Exactly solvable pieces for the spin-1 Heisenberg model on the Shastry–Sutherland lattice with centred squares, J = (1/2, −3/4, 1)

Spins 1 sit on the infinite Shastry–Sutherland lattice with centred squares. Its 2D cell has six sites (A1 to A4, B1, B2), and A2(0,−1) is A2 shifted by (0,−1) cells. Each cell's 18 bonds form three symmetry classes:
class 1, J₁ = 1/2: A1–A2, A1–A2(0,−1), A1–A3, A1–A3(−1,0), A2–A4, A2–A4(−1,0), A3–A4, A3–A4(0,−1) (making a connected net)
class 2, J₂ = −3/4: A1–A4(−1,0), A2–A3(0,1) (making dimers)
class 3, J₃ = 1: A1–B1, A1–B2, A2–B1(0,1), A2–B2, A3–B1(1,0), A3–B2, A4–B1(1,1), A4–B2 (spokes, making a connected net)
H = Σ J Sᵢ·Sⱼ counts each bond once, with ħ = 1. Bound the ground-state energy per site, e.

Decimal bounds are rounded outwards (lower ones down, upper ones up). Gaps and percentages come from the printed numbers.

Let cₖ be the mean of ⟨S·S⟩ over class k. The classes have 4/3, 1/3 and 4/3 bonds per site, so e = (2/3)c₁ − (1/4)c₂ + (4/3)c₃. An operator inequality on a small piece, averaged over its symmetry copies, constrains c₁, c₂ and c₃ in any state. Minimizing e under such constraints gives a lower bound. A piece's sites are numbered as listed, and a sum of spins shares its letter with its quantum number.

Single bonds allow −2 ≤ c₁, c₂, c₃ ≤ 1, so e ≥ −17/4, with the optimum c = (−2, 1, −2).

Stars.
(a) On the four-arm star {B1, A1, A2(0,−1), A3(−1,0), A4(−1,−1)}, K = S₂+S₃+S₄+S₅ and T = S₁+K give S₁·K = (1/2)T(T+1) − (1/2)K(K+1) − 1, with minimum −5 at (K, T) = (4, 3) (next −4 at (3, 2), then −3 at (2, 1)). Its four bonds of class 3 give 4c₃ ≥ −5, which the last optimum's −8 violates.
(b) On the six-arm star {A1, A2, A3, B1, B2, A2(0,−1), A3(−1,0)}, K = S₂+…+S₇ and T = S₁+K give S₁·K = (1/2)T(T+1) − (1/2)K(K+1) − 1, with minimum −7 at (K, T) = (6, 5) (next −6 at (5, 4), then −5 at (4, 3)). Its bonds 1–2, 1–3, 1–6, 1–7 (class 1) and 1–4, 1–5 (class 3) give 4c₁ + 2c₃ ≥ −7, which the last optimum's −12 violates.
By c₂ ≤ 1, (a) and (b), e = (1/4)(−c₂) + (1/4)(4c₃) + (1/6)(4c₁ + 2c₃) ≥ −1/4 − 5/4 − 7/6 = −8/3, now at c = (−9/8, 1, −5/4).

Simplices.
(c) On the triangle {A1, A2, B2}, T = S₁+S₂+S₃ gives S₁·S₂ + S₁·S₃ + S₂·S₃ = (1/2)T(T+1) − 3, with minimum −3 at T = 0 (next −2 at 1, then 0 at 2). Its bonds 1–2 (class 1) and 1–3, 2–3 (class 3) give c₁ + 2c₃ ≥ −3, which the last optimum's −29/8 violates.
By c₂ ≤ 1 and (c), e = (1/4)(−c₂) + (2/3)(c₁ + 2c₃) ≥ −1/4 − 2 = −9/4, now at c = (−5/4, 1, −7/8).

Complete multipartite pieces.
(d) On the square {A1, A4, A2, B2} (opposite corners first), K = S₁+S₂, L = S₃+S₄ and T = K+L give K·L = (1/2)T(T+1) − (1/2)L(L+1) − (1/2)K(K+1), with minimum −6 at (K, L, T) = (2, 2, 0) (next −5 at (2, 2, 1)). Its bonds 1–3, 2–3 (class 1) and 1–4, 2–4 (class 3) give 2c₁ + 2c₃ ≥ −6, which the last optimum's −17/4 satisfies.
They gain nothing, as c = (−5/4, 1, −7/8) still satisfies all 4 inequalities kept for these pieces. The others aren't listed here.

Pieces with weighted inner bonds.
(e) On the square pyramid {B1, A1, A4(−1,−1), A2(0,−1), A3(−1,0)}, K = S₂+S₃, L = S₄+S₅, M = K+L and T = S₁+M give 2S₁·M + K·L = T(T+1) − (1/2)M(M+1) − (1/2)L(L+1) − (1/2)K(K+1) − 2, with minimum −9 at (K, L, M, T) = (2, 2, 1, 0) and (2, 2, 2, 1) (next −8 at (2, 2, 3, 2)). Its bonds 2–4, 2–5, 3–4, 3–5 (class 1) and 1–2, 1–3, 1–4, 1–5 (class 3), counted with their weights, give 4c₁ + 8c₃ ≥ −9, which the last optimum's −12 violates.
By c₂ ≤ 1 and (e), e = (1/4)(−c₂) + (1/6)(4c₁ + 8c₃) ≥ −1/4 − 3/2 = −7/4, now at c = (−3/4, 1, −3/4).

Trial states give upper bounds.
Point the spins in a plane, with A1 at 0°, A2 at 120°, A3 at 120°, A4 at 0°, B1 at 240°, B2 at 240° in every cell. Then c₁ = cos 120°, c₂ = cos 0° and c₃ = cos 120°, so e ≤ −5/4 = −1.25.
Put B1 and B2 down and A1, A2, A3 and A4 up in every cell. Then 0 of 8, 0 of 2 and 8 of 8 bonds are antiparallel, so c = (1, 1, −1) and e ≤ −11/12 < −0.9166.
On each antiparallel bond, with i up and j down, now apply exp(−2iθ SˣᵢSʸⱼ), and write s = sin θ, u = cos θ. These gates commute, and a partner of spin S shortens a site's mean spin by u^(2S). Summing 2S over a site's partners gives m = 4 (A1, A2, A3, A4) and 8 (B1, B2). With g = uᵐ⁻¹, a gated bond's ⟨S·S⟩ is multiplied by gᵢgⱼ + s(gᵢ + gⱼ), and any other's by u^(2S) for each partner that its ends don't share:
  c₁ = u⁴
  c₂ = u⁸
  c₃ = −u¹⁰ − su³ − su⁷
At s = 0.19, c ≈ (0.92910, 0.86323, −1.17893) and e ≤ −1.1683.
Or isolate the bond {A1, B1} and the braced square {B2, A4, A2, A3}, repeated in every cell. Rotation-averaged ground states make all other bonds vanish. On {B2, A4, A2, A3}, K = S₃+S₄, L = S₂+K and T = S₁+L give S₁·L + (1/2)S₂·K = (1/2)T(T+1) − (1/4)L(L+1) − (1/4)K(K+1) − 3/2, with minimum −7/2 at (K, L, T) = (2, 1, 0) and (2, 2, 1). So e ≤ (−2 − 7/2)/6 = −11/12 < −0.9166.

Each row keeps the pieces above it, except in the last column. Gaps run from the exact fractions above to the −5/4 of the coplanar state, relative to its magnitude.
pieces added | inequalities kept for these pieces (the strongest for each left side) | e ≥ | gap | e ≥ from these and single bonds
single bonds | 6 | −4.2500 | 240% | −4.2500
stars | 16 | −2.6667 | 113% | −2.6667
simplices | 2 | −2.2500 | 80% | −2.2500
complete multipartite pieces | 4 | −2.2500 | 80% | −3.5834
pieces with weighted inner bonds | 151 | −1.7500 | 40% | −1.7500
The last column also rests on:
  for complete multipartite pieces, e = (1/4)(−c₂) + (2/3)c₃ + (1/3)(2c₁ + 2c₃) ≥ −1/4 − 4/3 − 2 = −43/12
Of the inequalities kept in all rows together, 168 aren't printed above, as no bound in the table needs them.

So −1.7500 ≤ e ≤ −1.2500. The coplanar state, with c = (−1/2, 1, −1/2), leaves slack 0 in c₂ ≤ 1 and 3 in (e). Multiplied by 1/4 and 1/6, that is 0% and 100% of the gap of 1/2. With e ≤ −5/4, the inequalities above force c₁ ≥ −1.834; c₂ ≥ −1.000; −1.250 ≤ c₃ ≤ 0.167.

Varying J₁ alone also uses:
  4c₁ ≥ −5, from equal weights on the four-arm star {A1, A2, A3, A2(0,−1), A3(−1,0)}
  2c₁ + 8c₃ ≥ −8, from weights 2 (1–2, 1–3, 1–4, 1–5) and 1 (2–3, 4–5) on the bow tie {B1, A1, A3(−1,0), A2(0,−1), A4(−1,−1)}
  4c₁ + 12c₃ ≥ −12, from weights 3 (1–2, 1–3, 1–4, 1–5) and 1 (2–4, 2–5, 3–4, 3–5) on the square pyramid {B1, A1, A4(−1,−1), A2(0,−1), A3(−1,0)}
  8c₁ + 8c₃ ≥ −12, from weights 2 (1–2, 1–3, 1–4, 1–5, 1–6, 1–7) and 1 (2–3, 2–4, 5–6, 5–7) on the 7-site piece {A1, B1, A2(0,−1), A3(−1,0), B2, A2, A3}
  12c₁ + 10c₃ ≥ −17, from weights 3 (1–2, 1–3, 1–4, 1–5, 1–6, 1–7) and 1 (2–3, 2–4, 5–6, 5–7) on the 7-site piece {A1, B1, A2(0,−1), A3(−1,0), B2, A2, A3}
The bound is then a broken line:
J₁ | optimal c | e ≥
0 to 1/4 | (1, 1, −5/4) | −23/12 + (4/3)J₁
1/4 to 1/3 | (0, 1, −1) | −19/12
1/3 to 1 | (−3/4, 1, −3/4) | −5/4 − J₁
1 to 6/5 | (−1, 1, −1/2) | −11/12 − (4/3)J₁
6/5 to 2 | (−5/4, 1, −1/5) | −31/60 − (5/3)J₁